Proving the ground-state spin of a seven-site cluster with 14 bonds as a site energy varies

The seven sites have one orbital each, and the 14 bonds are 1–2–…–7, 1–7, 2–6, 3–5, 3–6, 3–7, 4–6, 4–7 and 5–7. The Hamiltonian is H = −t Σ hᵢⱼ + U Σ nᵢ↑nᵢ↓, where hᵢⱼ = Σσ (c†ᵢσ cⱼσ + h.c.) hops along a bond. Here t = 1 and U = 4, so energies are in units of t.

Let H(λ) be this Hamiltonian with the energy of site 7 raised by λ. E(S) is the finite model's lowest energy with six electrons and total spin S. Which spin is lowest at each point of 0.5 ≤ λ ≤ 3?

Lower bounds are rounded down, intervals where the spin is proved are rounded inwards, and those that contain a crossing outwards. Percentages come from the printed intervals.

Values on a grid prove nothing in between, but each E is a minimum of functions linear in λ, and so is concave. It therefore lies above the chord through any two lower bounds, between their points, and below the straight line ⟨H(λ)⟩ of any one trial state, whose slope is that state's occupation of the shifted sites. The lower bounds below come from verified Cholesky factorizations (the numbers of multiplets are 490 for S = 0 and 588 for S = 1; 1.0 s in all), and the lines from the lowest state at each point, rounded upwards.

λ | E(0) ≥ | line above E(0) | E(1) ≥ | line above E(1) | other spins ≥
0.5 | −6.2280 | −6.6933 + 0.931λ | −5.9669 | −6.2931 + 0.6527λ | −5.1736
1.46 | −5.4557 | −6.3704 + 0.6266λ | −5.4524 | −6.0907 + 0.4373λ | −4.6815
1.5 | −5.4310 | −6.3434 + 0.6084λ | −5.4350 | −6.0807 + 0.4306λ | −4.6638
2 | −5.1787 | −6.0095 + 0.4155λ | −5.2386 | −5.9554 + 0.3585λ | −4.4596
3 | −4.8615 | −5.6126 + 0.2504λ | −4.9337 | −5.7112 + 0.2592λ | −4.1320

The lines above E(1) from λ = 2 and 3 meet at λ ≈ 2.4592, at a height of −5.0738. The nearest rival chord, under E(0), is at −5.0330 there and clears both ends too, so S = 1 on that whole interval. Between λ = 1.46 and 1.5, the chord under E(1) minus the line −6.3704 + 0.6266λ above E(0) goes from 0.003164 to −0.0045, which gives S = 0 from 1.46 up to 1.4765. Between λ = 2 and 1.5, the chord under E(0) minus the line −5.9554 + 0.3585λ above E(1) goes from 0.0597 to −0.01335, which gives S = 1 from 2 down to 1.592. The points were chosen one at a time, each near the middle of a long stretch that was still open. Using every interval's chords and the lines from its two ends, they decide this much:

point added | proved | share of the range left open
0.5 and 3 | S = 0 on (0.5, 1); S = 1 on (2.75, 3) | 70%
2 | S = 0 on (0.5, 1.08); S = 1 on (1.83, 3) | 30%
1.5 | S = 0 on (0.5, 1.44); S = 1 on (1.49, 3) | 2.0%
1.46 | S = 0 on (0.5, 1.4765); S = 1 on (1.4792, 3) | 0.11%

The singlet and the triplet cross somewhere in 1.4765 ≤ λ ≤ 1.4792. At λ = 1.46 their lines' slopes are 0.6266 and 0.4373, so raising λ favours the triplet.